Is there a gap in a chain of 4 species with biased exchange?

Each site of an infinite chain has the states |0⟩, |1⟩, |2⟩, |3⟩, and H = Σhᵢ, where hᵢ acts on 2 consecutive sites as P₁ + P₂ + P₃ + P₄ + P₅ + (1/2)P₆, with orthogonal projectors on
P₁: |01⟩ − 4|10⟩
P₂: |03⟩ − 4|30⟩
P₃: |12⟩ − 2|21⟩
P₄: 3|13⟩ − |31⟩
P₅: 2|23⟩ − |32⟩
P₆: the span of |11⟩, |22⟩
Bound Δ, the infimum of the positive spectrum over all finite defects and domain walls between zero-energy states.

All bounds are rounded outwards (lower ones down, upper ones up). The percentage width comes from the printed bounds, as does the factor after “at least”, which is rounded down.

The moves conserve the counts N(1), N(2) and N(3). Up to period 3, the repeating patterns on which no term acts are 0, 3, 02 and 002.

Upper bounds. H maps a finite defect in such patterns only to other shapes and positions of it, and any positive level among these is at least Δ (z is the Bloch phase per step, tried at ±1). A search of hundreds of defects for low levels gave these examples:
- …333 1 333… only hops, in steps of 1. On it 10H = 10 − 3z − 3z⁻¹. At z = 1 this is 2/5.
- …333 2 333… only hops, in steps of 1. On it 5H = 5 − 2z − 2z⁻¹. At z = 1 this is 1/5.
- …0202 1 0202… and …2020 1 2020… form a closed class, which travels in steps of 2. On it 85H = [[148,−34−20z⁻¹], [−34−20z,22]]. At z = 1 the lowest level is (85 − 9√85)/85 ≤ 0.0238130.

On 3 sites, h₁+h₂ splits the strings on which it acts into connected classes. Those with the lowest nonzero levels are:
011 101 110: [[19,−8,0], [−8,34,−8], [0,−8,49]]/34, characteristic polynomial (x − 1)(1156x² − 2312x + 803), eigenvalues (34 − √353)/34, 1, (34 + √353)/34
022 (and 1 more with this spectrum): 1/2
112 121 211 (and 2 more with this spectrum): [[7,−4,0], [−4,10,−4], [0,−4,13]]/10, characteristic polynomial (x − 1)(100x² − 200x + 59), eigenvalues (10 − √41)/10, 1, (10 + √41)/10
113 131 311: [[14,−3,0], [−3,10,−3], [0,−3,6]]/10, characteristic polynomial (x − 1)(50x² − 100x + 33), eigenvalues (10 − √34)/10, 1, (10 + √34)/10
120 201 210 (and 1 more with this spectrum): [[17,0,−34], [0,5,−20], [−34,−20,148]]/85, characteristic polynomial x(85x² − 170x + 21), eigenvalues 0, (85 − 8√85)/85, (85 + 8√85)/85
123 132 213 231 312 321: [[10,−4,−4,0,0,0], [−4,11,0,0,−3,0], [−4,0,17,−3,0,0], [0,0,−3,9,0,−4], [0,−3,0,0,3,−4], [0,0,0,−4,−4,10]]/10, eigenvalues 0, 3/5 (×2), 7/5 (×2), 2
133 313 331: [[9,−3,0], [−3,10,−3], [0,−3,1]]/10, eigenvalues 0, 7/10, 13/10
233 323 332: [[4,−2,0], [−2,5,−2], [0,−2,1]]/5, eigenvalues 0, 3/5, 7/5

Lower bounds. Let εₘ be the least nonzero level of m consecutive terms with open ends. Terms more than 1 apart commute, so their products are ≥ 0, and ‖h‖ ≤ 1. Squaring the block and adding its translates, as Knabe did, then gives Δ ≥ (mεₘ − 1)/(m − 1), which no length below makes positive. More flexibly, a semidefinite program makes Σᵢⱼhᵢhⱼ/(m − |i − j|) − γΣhᵢ/m + Y⊗1 − 1⊗Y ≥ 0 on the block, where Y acts on the excited states of m − 1 terms, within each class of strings that they connect. Over all translates Y cancels and only distant products are missing, so H² ≥ γH and Δ ≥ γ.
m | largest matrix | εₘ ≥ | in the class of | unknowns in Y | γ | seconds
2 | 6 | 0.1322 | 120 | 7 | fails (≈ −0.042) | 0.04
3 | 12 | 0.0811 | 1203 | 91 | 0.02318 | 0.2
4 | 30 | 0.0591 | 12033 | 912 | 0.0238129 | 1
5 | 90 | 0.0480 | 120333 | – | not run | 0.5

What mattered at m = 4. Each version of that inequality is limited by a worst block state (uncertified), whose products at distance 0, 1, … add up to about the best γ, in units of its energy. With Y = 0 it has 18, 40, 32, 10% of its energy on successive terms (averaged over degenerate states), whereas Y forces equal shares.
version | % of its energy in the leading parts of h | products by distance | γ
Y = 0 | P₅: 45, P₂: 43, P₃: 6, P₁: 6 | 1.000, −1.258, 0.008, 0.0002 | none
no products beyond distance 1 | P₃: 32, P₁: 29, P₅: 23, P₂: 13, the rest: 3 | 0.985, −0.986 | none
full | P₁: 32, P₃: 32, P₂: 18, P₅: 18 | 1.0000, −0.9762, ≈0, ≈0 | 0.0238129

So 0.0238129 ≤ Δ ≤ 0.0238130, a width of under 0.001% of the upper bound. The level ε₅ exceeds Δ by a factor of at least 2.0.